Ground-state bootstrap of a ring of double wells with one diagonal

On the whole of ℝ⁴, with ħ = 1, H = ½(p_x² + p_y² + p_z² + p_w²) + V and
  V = −0.5(x² + y² + z² + w²) + (x⁴ + y⁴ + z⁴ + w⁴) + 0.25[(x − w)⁴ + (x − y)⁴ + (x − z)⁴ + (y − z)⁴ + (z − w)⁴].
Bound the ground energy E₀ on both sides.

Bounds, including derived ones, are rounded outwards (lower ones down, upper ones up). Widths and growth factors come from the printed numbers.

Expanded, V = 1.75x⁴ − x³y − x³z − x³w + 1.5x²y² + 1.5x²z² + 1.5x²w² − xy³ − xz³ − xw³ + 1.5y⁴ − y³z + 1.5y²z² − yz³ + 1.75z⁴ − z³w + 1.5z²w² − zw³ + 1.5w⁴ − 0.5x² − 0.5y² − 0.5z² − 0.5w². The ground state is invariant under (x, y, z, w) → (−x, −y, −z, −w), (y, w) → (w, y) and (x, z) → (z, x). The partial derivatives of V are
  V_x = 7x³ − 3x²y − 3x²z − 3x²w + 3xy² + 3xz² + 3xw² − y³ − z³ − w³ − x
  V_y = −x³ + 3x²y − 3xy² + 6y³ − 3y²z + 3yz² − z³ − y
  V_z = −x³ + 3x²z − 3xz² − y³ + 3y²z − 3yz² + 7z³ − 3z²w + 3zw² − w³ − z
  V_w = −x³ + 3x²w − 3xw² − z³ + 3z²w − 3zw² + 6w³ − w
Stationarity, ⟨[H, O]⟩ = 0, gives
  O = xp_x: ⟨p_x²⟩ = 7⟨x⁴⟩ − 3⟨x³y⟩ − 3⟨x³z⟩ − 3⟨x³w⟩ + 3⟨x²y²⟩ + 3⟨x²z²⟩ + 3⟨x²w²⟩ − ⟨xy³⟩ − ⟨xz³⟩ − ⟨xw³⟩ − ⟨x²⟩
  O = yp_y: ⟨p_y²⟩ = −⟨x³y⟩ + 3⟨x²y²⟩ − 3⟨xy³⟩ + 6⟨y⁴⟩ − 3⟨y³z⟩ + 3⟨y²z²⟩ − ⟨yz³⟩ − ⟨y²⟩
  O = xp_y − yp_x: −⟨x⁴⟩ − 4⟨x³y⟩ + 3⟨x²yz⟩ + 3⟨x²yw⟩ + 3⟨xy³⟩ − 3⟨xy²z⟩ − 3⟨xyw²⟩ − ⟨xz³⟩ + ⟨y⁴⟩ + ⟨yz³⟩ + ⟨yw³⟩ = 0
  O = xp_w − wp_x: −⟨x⁴⟩ − 4⟨x³w⟩ + 3⟨x²yw⟩ + 3⟨x²zw⟩ − 3⟨xy²w⟩ − ⟨xz³⟩ − 3⟨xzw²⟩ + 3⟨xw³⟩ + ⟨y³w⟩ + ⟨z³w⟩ + ⟨w⁴⟩ = 0
  O = yp_z − zp_y: −⟨x³y⟩ + ⟨x³z⟩ + 3⟨xy²z⟩ − 3⟨xyz²⟩ − ⟨y⁴⟩ − 3⟨y³z⟩ + 4⟨yz³⟩ − 3⟨yz²w⟩ + 3⟨yzw²⟩ − ⟨yw³⟩ + ⟨z⁴⟩ = 0
  O = zp_w − wp_z: −⟨x³z⟩ + ⟨x³w⟩ + 3⟨xz²w⟩ − 3⟨xzw²⟩ + ⟨y³w⟩ − 3⟨y²zw⟩ + 3⟨yz²w⟩ − ⟨z⁴⟩ − 4⟨z³w⟩ + 3⟨zw³⟩ + ⟨w⁴⟩ = 0
So E₀ = ⟨ε⟩, with ε = 5.25x⁴ − 3x³y − 3x³z − 3x³w + 4.5x²y² + 4.5x²z² + 4.5x²w² − 3xy³ − 3xz³ − 3xw³ + 4.5y⁴ − 3y³z + 4.5y²z² − 3yz³ + 5.25z⁴ − 3z³w + 4.5z²w² − 3zw³ + 4.5w⁴ − x² − y² − z² − w².

Every state has ⟨O†O⟩ ≥ 0, and the ground state also has ⟨O†[H, O]⟩ ≥ 0, as O cannot lower its energy. For O = ∂_x + W, with a polynomial W, these are ⟨P⟩ ≥ 0 and ⟨N⟩ ≥ 0, where
  P = xV_x + W² − W_x, N = ½V_xx − 2WV_x + 0.5|∇W|², and likewise in the other variables.

From below:
  O = ∂_x + 1.8x − 0.2y − 0.2z − 0.2w: P₁ = 7x⁴ − 3x³y − 3x³z − 3x³w + 3x²y² + 3x²z² + 3x²w² − xy³ − xz³ − xw³ + 2.24x² − 0.72xy − 0.72xz − 0.72xw + 0.04y² + 0.08yz + 0.08yw + 0.04z² + 0.08zw + 0.04w² − 1.8
  O = ∂_y − 0.2x + 1.5y − 0.2z − 0.1w: P₂ = −x³y + 3x²y² − 3xy³ + 6y⁴ − 3y³z + 3y²z² − yz³ + 0.04x² − 0.6xy + 0.08xz + 0.04xw + 1.25y² − 0.6yz − 0.3yw + 0.04z² + 0.04zw + 0.01w² − 1.5
  O = ∂_z − 0.2x − 0.2y + 1.8z − 0.2w: P₃ = −x³z + 3x²z² − 3xz³ − y³z + 3y²z² − 3yz³ + 7z⁴ − 3z³w + 3z²w² − zw³ + 0.04x² + 0.08xy − 0.72xz + 0.08xw + 0.04y² − 0.72yz + 0.08yw + 2.24z² − 0.72zw + 0.04w² − 1.8
  O = ∂_w − 0.2x − 0.1y − 0.2z + 1.5w: P₄ = −x³w + 3x²w² − 3xw³ − z³w + 3z²w² − 3zw³ + 6w⁴ + 0.04x² + 0.04xy + 0.08xz − 0.6xw + 0.01y² + 0.04yz − 0.3yw + 0.04z² − 0.6zw + 1.25w² − 1.5
  ε − 0.5P₁ − 0.5P₂ − 0.5P₃ − 0.5P₄ = 1.75x⁴ − x³y − x³z − x³w + 1.5x²y² + 1.5x²z² + 1.5x²w² − xy³ − xz³ − xw³ + 1.5y⁴ − y³z + 1.5y²z² − yz³ + 1.75z⁴ − z³w + 1.5z²w² − zw³ + 1.5w⁴ − 2.18x² + 0.6xy + 0.64xz + 0.6xw − 1.67y² + 0.6yz + 0.22yw − 2.18z² + 0.6zw − 1.67w² + 3.3
This is 2 plus a sum of squares, whose exact Gram matrix has size 11.
Hence E₀ ≥ 2.

From above:
  O = ∂_x + 3.1x − 0.1y − 0.1z − 0.1w: N₅ = −43.4x⁴ + 20x³y + 20x³z + 20x³w − 19.2x²y² − 1.2x²yz − 1.2x²yw − 19.2x²z² − 1.2x²zw − 19.2x²w² + 6.8xy³ + 0.6xy²z + 0.6xy²w + 0.6xyz² + 0.6xyw² + 6.8xz³ + 0.6xz²w + 0.6xzw² + 6.8xw³ − 0.2y⁴ − 0.2y³z − 0.2y³w − 0.2yz³ − 0.2yw³ − 0.2z⁴ − 0.2z³w − 0.2zw³ − 0.2w⁴ + 16.7x² − 3.2xy − 3.2xz − 3.2xw + 1.5y² + 1.5z² + 1.5w² + 4.32
  O = ∂_y − 0.1x + 3y − 0.1z: N₆ = −0.2x⁴ + 6.6x³y − 0.2x³z − 18.6x²y² + 0.6x²yz + 19.2xy³ − 1.2xy²z + 0.6xyz² − 0.2xz³ − 36y⁴ + 19.2y³z − 18.6y²z² + 6.6yz³ − 0.2z⁴ + 1.5x² − 3.2xy + 15y² − 3.2yz + 1.5z² + 4.01
  O = ∂_z − 0.1x − 0.1y + 3.1z − 0.1w: N₇ = −0.2x⁴ − 0.2x³y + 6.8x³z − 0.2x³w + 0.6x²yz − 19.2x²z² + 0.6x²zw − 0.2xy³ + 0.6xy²z − 1.2xyz² + 20xz³ − 1.2xz²w + 0.6xzw² − 0.2xw³ − 0.2y⁴ + 6.8y³z − 0.2y³w − 19.2y²z² + 0.6y²zw + 20yz³ − 1.2yz²w + 0.6yzw² − 0.2yw³ − 43.4z⁴ + 20z³w − 19.2z²w² + 6.8zw³ − 0.2w⁴ + 1.5x² − 3.2xz + 1.5y² − 3.2yz + 16.7z² − 3.2zw + 1.5w² + 4.32
  O = ∂_w − 0.1x − 0.1z + 3w: N₈ = −0.2x⁴ − 0.2x³z + 6.6x³w + 0.6x²zw − 18.6x²w² − 0.2xz³ + 0.6xz²w − 1.2xzw² + 19.2xw³ − 0.2z⁴ + 6.6z³w − 18.6z²w² + 19.2zw³ − 36w⁴ + 1.5x² − 3.2xw + 1.5z² − 3.2zw + 15w² + 4.01
  −ε − 0.15N₅ − 0.16N₆ − 0.15N₇ − 0.16N₈ = 1.354x⁴ − 1.026x³y − 0.956x³z − 1.026x³w + 1.356x²y² − 0.006x²yz + 0.18x²yw + 1.26x²z² − 0.006x²zw + 1.356x²w² − 1.062xy³ + 0.012xy²z − 0.09xy²w − 0.006xyz² − 0.09xyw² − 0.956xz³ − 0.006xz²w + 0.012xzw² − 1.062xw³ + 1.32y⁴ − 1.062y³z + 0.06y³w + 1.356y²z² − 0.09y²zw − 1.026yz³ + 0.18yz²w − 0.09yzw² + 0.06yw³ + 1.354z⁴ − 1.026z³w + 1.356z²w² − 1.062zw³ + 1.32w⁴ − 2.21x² + 0.992xy + 0.96xz + 0.992xw − 1.85y² + 0.992yz − 2.21z² + 0.992zw − 1.85w² − 2.5792
This is −4.24 plus a sum of squares, whose exact Gram matrix has size 11.
Hence E₀ ≤ 4.24.

Give weight 1 to x, y, z and w and weight 2 to each momentum. Both conditions, for all O up to a total weight, and stationarity, for products of two such O, form a semidefinite program in the moments. Its least and greatest ⟨H⟩ bound E₀, and its duals are checked exactly. The width between the bounds is relative to the zero-point energy, E₀ − min V ≈ 3.20.

constraints | free moments | lower | upper | width | seconds
⟨V⟩ with position moments only | 19 | −0.2501 | none | — | 0.06
weight 2, without ⟨O†[H, O]⟩ ≥ 0 | 18 | 2.11 | none | — | 0.1
weight 2 (19 operators) | 18 | 2.11 | 4.08 | 0.62 | 0.2
weight 3 (55 operators) | 56 | 2.9441 | 3.07 | 0.039 | 0.7
weight 4 (140 operators) | 138 | 2.952646 | 2.9544 | 5.5×10⁻⁴ | 5
weight 5 (316 operators) | 322 | 2.9527051 | 2.9527084 | 1.0×10⁻⁶ | 97

Trial states give E₀ ≤ 3.09 (Hartree product) and E₀ ≤ 2.9527063 (15 oscillator states a variable). The bootstrap's upper bound passes the first at weight 3.

With constraints left out at weight 3, each bound's distance from the opposite end of the best interval, [2.9527051, 2.9527063], grows by the factor in brackets:

restriction | lower | upper
momenta appear in no product | 2.929 (×2.8) | 3.99 (×8.8)
no O above weight 2 mixes three variables | 2.9439 (×1.0) | 3.07 (×1.0)
⟨O†[H, O]⟩ ≥ 0 only to weight 2, stationarity kept | 2.11 (×98) | 4.08 (×9.6)
⟨O†O⟩ only to weight 2 | 2.11 (×98) | 4.08 (×9.6)
no O of weight 3 acts on y or w | 2.47 (×56) | 3.75 (×6.8)

The same constraints bound other means. The further columns are uncertified.

mean of | certified at weight 3 | a loose optimum at weight 2, without ⟨O†[H, O]⟩ ≥ 0 | Hartree product state
x² | [0.235, 0.251] | 0.3062 | 0.22
y² | [0.252, 0.272] | 0.35 | 0.24
xy | [0.037, 0.052] | 0.057 | 0 within 10⁻⁴
yw | [0.008, 0.031] | 0.034 | 0 within 10⁻⁴
x⁴ | [0.161, 0.173] | 0.1158 | 0.13
p_x² | [1.114, 1.158] | 0.88 | 1.16

The loose optimum has ⟨x⁴⟩/⟨x²⟩² = 1.24, while the true ratio is in [2.55, 3.14]. O = x + 0.92y + z + 0.92w − 0.07x³ − 0.04x²y − 0.04x²z − 0.04x²w − 0.04xz² − 0.04yz² − 0.07z³ − 0.04z²w has zero mean, ⟨O[H, O]⟩ ≤ 1.6889 and ⟨O²⟩ ≥ 1.1846, so E₁ − E₀ ≤ 1.426 (diagonalization gives 1.324). The harmonic approximation min V + ½Σω, with min V ≈ −0.25 and ω ≈ 1.41, 1.41, 1.41, 1.41, gives 2.57, which is provably too low.